One- and two-photon Jaynes–Cummings model: lowest level of a sector

A doublet (σz = ±1, σ₊ = σ₋† = |↑⟩⟨↓|) couples to an untruncated oscillator a. In units of a's quantum,
H = a†a + 1.5σz + 0.4(a²σ₊ + a†²σ₋) + 0.2(aσ₊ + a†σ₋).
Enclose the lowest energy E among the states that H connects to |1,↓⟩ (one quantum).

Bounds are rounded outwards (lower ones down, upper ones up). Gaps, misses and percentage errors come from the printed numbers.

a²σ₊ annihilates |1,↓⟩, and aσ₊ and a†²σ₋ alternately generate |1,↓⟩, |0,↑⟩, |2,↓⟩, |1,↑⟩, |3,↓⟩, …. In this chain d(n) = ⟨n|H|n⟩ and β(n) = ⟨n−1|H|n⟩², counting sites from 0.
|j+1,↓⟩: d(2j) = (j+1) − 1.5 = j − 0.5, β(2j) = 0.16j(j+1).
|j,↑⟩: d(2j+1) = j + 1.5, β(2j+1) = 0.04(j+1).
Thus d = −0.5, 1.5, 0.5, 2.5, 1.5, 3.5, 2.5, 4.5, … and β = 0, 0.04, 0.32, 0.08, 0.96, 0.12, 1.92, 0.16, ….

For any weight q > 0, a link can lower the energy by at most qψ(n)² + (β/q)ψ(n−1)², by a completed square. So H ≥ diag R, with R(n) = d(n) − q(n) − β(n+1)/q(n+1) and q(0) = 0. The weights q(2j) = 0.5(j+1) and q(2j+1) = 0.64(j+1) give, for n ≥ 1,
R(2j) = j − 0.5 − 0.5(j+1) − 0.0625 = 0.5j − 1.0625,
R(2j+1) = j + 1.5 − 0.64(j+1) − 0.32(j+1) = 0.04j + 0.54.
So R = −0.5625, 0.54, −0.5625, 0.58, −0.0625, … and E ≥ R(0) = −0.5625.

Now keep sites 0 to 3 exact. For the tail, q(2j) = 0.4(j+1) and q(2j+1) = 0.4(j+1) give, for n ≥ 1,
R(2j) = j − 0.5 − 0.4(j+1) − 0.1 = 0.6j − 1,
R(2j+1) = j + 1.5 − 0.4(j+1) − 0.4(j+1) = 0.2j + 0.7.
Beyond site 3, R(n) ≥ R(4) = 0.2 ≥ x = −0.5237, so there the pivots of H − x, eliminated inwards by p(n) = d(n) − x − β(n+1)/p(n+1), are at least q(n). From q(4) = 1.2, rounding down:
p(3): 3.0237 − 0.96/1.2 → 2.2237
p(2): 1.0237 − 0.08/2.2237 → 0.9877
p(1): 2.0237 − 0.32/0.9877 → 1.6997
p(0): 0.0237 − 0.04/1.6997 → 0.0001
All are positive, so E ≥ −0.5237. The state ψ = (50, −6, 3) has Σψ² = 2545 and Σdψ² = −1250 + 54 + 4.5 = −1191.5, and the links subtract 2(300√0.04 + 18√0.32) ≥ 140.36, so ⟨H⟩ ≤ (−1191.5 − 140.36)/2545 ≤ −0.5233.

The coupling lowers the level by S = d(0) − E ≈ 0.0235. Each row is a separate certificate, whose pivots keep more digits than the worked ones.
last site kept | lower (pivots) | upper (chain cut there) | gap/S | time
1 | −0.5247 | −0.5198 | 0.21 | 3 ms
2 | −0.52385 | −0.52338 | 0.020 | 2 ms
3 | −0.523537 | −0.523494 | 0.0018 | 3 ms
4 | −0.5235173 | −0.5235158 | 6.4e-5 | 3 ms
5 | −0.52351644 | −0.52351626 | 7.7e-6 | 10 ms
6 | −0.5235163441 | −0.5235163410 | 1.3e-7 | 3 ms

The bound −0.5625 misses by 166% of S, of which 39% is ⟨R⟩ − R(0) and 61% the dropped squares. Uncertified, ⟨a†a⟩ ≈ 0.991 and ⟨σz⟩ ≈ −0.973.

Second-order perturbation theory about site 0 gives −0.5 − 0.04/2 ≈ −0.5200, which is too high by 15% of S. Fourth order adds (0.04/2²)(0.04/2 − 0.32/1) ≈ −0.0030, and the sum, −0.5230, is too high by 2.2% of S.

With the couplings scaled by λ, new round weights, and the miss and S taken from each row's upper bound:
λ | bound from the least R | E | its miss/S
0.25 | −0.50313 | [−0.50127, −0.50126] | 148%
0.5 | −0.51250 | [−0.50520, −0.50519] | 141%
1.5 | −0.8600 | [−0.5677, −0.5676] | 433%
2 | −1.900 | [−0.698, −0.697] | 611%